Density-matrix bounds for HBCH⁻ as the orbital space grows

The model geometry is linear, with these bond lengths in Å: B–C 1.33; B–H1 1.20; C–H2 1.08. H(M) is the Coulomb Hamiltonian of 10 electrons in the 5 highest filled orbitals of restricted Hartree–Fock/cc-pVDZ and the first M − 5 of their MP2 natural virtual orbitals, with 2 inner orbitals (2 a₁) kept full. This finite model is defined by its integrals in double precision, and its lower bounds say nothing about the continuum.

Orbitals (C2v labels; main atomic weights; outer means beyond the valence shells):
1 (a₁): σ(B–C, C–H2); C 2s 51%, H2 1s 18%
2 (a₁): σ(B–C, B–H, C–H); C 2p 36%, B 2s 22%, H1 1s 20%
3 (a₁): σ(B–C, B–H1); B 2p 37%, H1 1s 31%, C 2p 21%
4 (b₁), 5 (b₂): π(B–C); C 2p 58%, B 2p 41%
6 (b₁), 7 (b₂): π*(B–C); B 2p 55%, C 2p 42%
8 (a₁): σ*(B–C, B–H1); B 2s 53%, C 2s 24%
9 (a₁): σ*(C–H2); H2 1s 43%, C 2p 21%, non-valence 11%
10 (b₁), 11 (b₂): outer π

E(M) is its lowest singlet eigenvalue, in millihartree (mEh) from the Hartree–Fock determinant Φ, at −63.6051 hartree. How tight are the lower bounds at M = 7, 8, 9 and 11, and does a bound for one space hold in the next?

Energy bounds are rounded outwards (lower ones down, upper ones up), and the tabulated MP2, CCSD and CCSD(T) energies towards E. The gaps and percentages that follow come from the printed numbers.

⟨H⟩ is linear in the one- and two-electron density matrices (the moments), so its minimum under conditions that every state obeys is a lower bound, here certified in interval arithmetic. The minimizing moments are called the optimum. With annihilators a, occupations n = a†a and their total N, ⟨B†B⟩ ≥ 0 for any linear combination B of monomials aa (D), a†a† (Q) or a†a (G). For aaa (T1) or a†aa (T2), the three-electron terms cancel in ⟨B†B + BB†⟩ ≥ 0. The moments are spin-invariant, and obey the sum rules ⟨X(N − 10)⟩ = ⟨XS_z⟩ = 0 for X = 1 or a†a.

The MP2 occupations of orbitals 6 to 11 are 0.049, 0.049, 0.022, 0.019, 0.012, 0.012. Full CI gives the trial states Ψ, which are numerically exact.
M | determinants | totally symmetric singlet functions | distinct moments | E ≤
7 | C(7,5)² = 441 | 60 | 209 | −55.852
8 | C(8,5)² = 3,136 | 328 | 352 | −84.763
9 | C(9,5)² = 15,876 | 1,436 | 570 | −103.920
11 | C(11,5)² = 213,444 | 15,548 | 1,111 | −129.778

Lower bounds, each with its gap over the correlation energy −E(M) and its seconds:
M | DQ | DQG | DQG+T1 | DQG+T1+T2
7 | −196.5 (252%, 0.04) | −57.690 (3.3%, 0.08) | −57.307 (2.6%, 0.2) | −56.298 (0.80%, 0.7)
8 | −427 (404%, 0.07) | −91.56 (8.0%, 0.1) | −88.62 (4.6%, 0.3) | −85.307 (0.64%, 1.7)
9 | −741 (613%, 0.2) | −123.22 (19%, 0.3) | −111.67 (7.5%, 0.6) | −104.697 (0.75%, 5.1)
11 | −1431 (1003%, 0.8) | −164.4 (27%, 1.3) | −144.65 (11%, 2.8) | −130.928 (0.89%, 28)

At M = 7 (moments are uncertified), the DQG optimum violates T1, for example on orbitals 4, 5 [π(B–C)] and 6, 7 [π*(B–C)]. Take B₁ = a₆↑a₅↓a₅↑ and B₂ = a₇↓a₅↑a₄↑ (braces are anticommutators).
rounded mean of | Ψ | DQG
{B₁†, B₁} = n₅↑n₅↓n₆↑ + (1−n₅↑)(1−n₅↓)(1−n₆↑) = 1 − n₅↑ − n₅↓ − n₆↑ + n₅↑n₅↓ + n₅↑n₆↑ + n₅↓n₆↑ | 0.03010 | 0.03304
{B₂†, B₂} = n₄↑n₅↑n₇↓ + (1−n₄↑)(1−n₅↑)(1−n₇↓) | 0.00715 | 0.00635
{B₁†, B₂} = −[n₅↑ + (1−n₅↑)]a†₅↓a†₆↑a₇↓a₄↑ = −a†₅↓a†₆↑a₇↓a₄↑ | −0.01378 | −0.01496
In the last column the cross term's size exceeds the Cauchy–Schwarz limit √(0.03304×0.00635) = 0.01448. For B = B₁ + 2B₂, ⟨B†B + BB†⟩ = 0.03304 + 4×0.00635 − 4×0.01496 = −0.00140, against 0.00358 in Ψ. Alone, this 2×2 block gives E ≥ −57.675, closing 0.8% of the gap.

At M = 7, the DQG optimum violates T2, for example on orbitals 4, 5 [π(B–C)] and 6 [π*(B–C)]. Take B₁ = a†₅↓a₅↑a₄↑ and B₂ = a†₆↓a₆↑a₄↑.
rounded mean of | Ψ | DQG
{B₁†, B₁} = n₄↑n₅↑(1−n₅↓) + (1−n₄↑)(1−n₅↑)n₅↓ = n₅↓ + n₄↑n₅↑ − n₄↑n₅↓ − n₅↑n₅↓ | 0.0065 | 0.0060
{B₂†, B₂} = n₄↑n₆↑(1−n₆↓) + (1−n₄↑)(1−n₆↑)n₆↓ | 0.0013 | 0.0015
{B₁†, B₂} = [n₄↑ + (1−n₄↑)]a†₅↑a†₆↓a₆↑a₅↓ = a†₅↑a†₆↓a₆↑a₅↓ | 0.0029 | 0.0040
In the last column the cross term's size exceeds the Cauchy–Schwarz limit √(0.0060×0.0015) = 0.0030. For B = B₁ − 2B₂, ⟨B†B + BB†⟩ = 0.0060 + 4×0.0015 − 4×0.0040 = −0.0040, against 0.0001 in Ψ. Alone, this 2×2 block gives E ≥ −57.655, closing 1.9% of the gap.

At M = 8, the DQG optimum violates T1, for example on orbitals 1 [σ(B–C, C–H2)], 4, 5 [π(B–C)], 6, 7 [π*(B–C)] and 8 [σ*(B–C, B–H1)]. Take B₁ = a₅↑a₄↑a₁↑, B₂ = a₈↑a₇↑a₄↑ and B₃ = a₇↑a₆↑a₁↑.
rounded mean of | Ψ | DQG
{B₁†, B₁} = n₁↑n₄↑n₅↑ + (1−n₁↑)(1−n₄↑)(1−n₅↑) = 1 − n₁↑ − n₄↑ − n₅↑ + n₁↑n₄↑ + n₁↑n₅↑ + n₄↑n₅↑ | 0.9404 | 0.9347
{B₂†, B₂} = n₄↑n₇↑n₈↑ + (1−n₄↑)(1−n₇↑)(1−n₈↑) | 0.0231 | 0.0262
{B₃†, B₃} = n₁↑n₆↑n₇↑ + (1−n₁↑)(1−n₆↑)(1−n₇↑) | 0.0068 | 0.0066
{B₁†, B₂} = −[n₄↑ + (1−n₄↑)]a†₁↑a†₅↑a₈↑a₇↑ = −a†₁↑a†₅↑a₈↑a₇↑ | 0.0110 | 0.0070
{B₁†, B₃} = [n₁↑ + (1−n₁↑)]a†₄↑a†₅↑a₇↑a₆↑ = a†₄↑a†₅↑a₇↑a₆↑ | 0.0485 | 0.0560
{B₂†, B₃} = −[n₇↑ + (1−n₇↑)]a†₄↑a†₈↑a₆↑a₁↑ = −a†₄↑a†₈↑a₆↑a₁↑ | 0.0088 | 0.0105
For B = B₁ + 5B₂ − 14B₃, the last column gives ⟨B†B + BB†⟩ = 0.9347 + 25×0.0262 + 196×0.0066 + 10×0.0070 − 28×0.0560 − 140×0.0105 = −0.0847, against 0.3707 in Ψ. Alone, this 3×3 block gives E ≥ −91.54, closing 0.3% of the gap.

At M = 8, the DQG optimum violates T2, for example on orbitals 1 [σ(B–C, C–H2)], 4, 5 [π(B–C)] and 6, 7 [π*(B–C)]. Take B₁ = a†₁↓a₇↑a₆↑ and B₂ = a†₁↓a₅↑a₄↑.
rounded mean of | Ψ | DQG
{B₁†, B₁} = (1−n₁↓)n₆↑n₇↑ + n₁↓(1−n₆↑)(1−n₇↑) = n₁↓ − n₁↓n₆↑ − n₁↓n₇↑ + n₆↑n₇↑ | 0.9430 | 0.9400
{B₂†, B₂} = (1−n₁↓)n₄↑n₅↑ + n₁↓(1−n₄↑)(1−n₅↑) | 0.0053 | 0.0026
{B₁†, B₂} = [(1−n₁↓) + n₁↓]a†₆↑a†₇↑a₅↑a₄↑ = a†₆↑a†₇↑a₅↑a₄↑ | 0.0485 | 0.0560
In the last column the cross term's size exceeds the Cauchy–Schwarz limit √(0.9400×0.0026) = 0.0494. For B = B₁ − 13B₂, ⟨B†B + BB†⟩ = 0.9400 + 169×0.0026 − 26×0.0560 = −0.0766, against 0.5777 in Ψ. Alone, this 2×2 block gains next to nothing.

The best bounds enclose the fall in E at each step. The last two columns name the first trial state that lies below the smaller space's lower bound.
step | at least | at most | undercuts DQG | undercuts DQ
7 → 8 | −56.298 − (−84.763) = 28.465 | −55.852 − (−85.307) = 29.455 | M = 8 | none here
8 → 9 | −85.307 − (−103.920) = 18.613 | −84.763 − (−104.697) = 19.934 | M = 9 | none here
9 → 11 | −104.697 − (−129.778) = 25.081 | −103.920 − (−130.928) = 27.008 | M = 11 | none here
So a bound does not carry over: the best one for M = 7, 8 or 9 is provably false in the next space.

Floating-point approximations, and the side of E(M) on which the bounds put them:
M | MP2 | CCSD | CCSD(T)
7 | −45.9 above | −55.26 above | −55.40 above
8 | −74.2 above | −83.72 above | −84.00 above
9 | −90.0 above | −102.58 above | −103.05 above
11 | −115.3 above | −127.80 above | −128.77 above
With all 31 virtual orbitals, MP2 gives −234.3.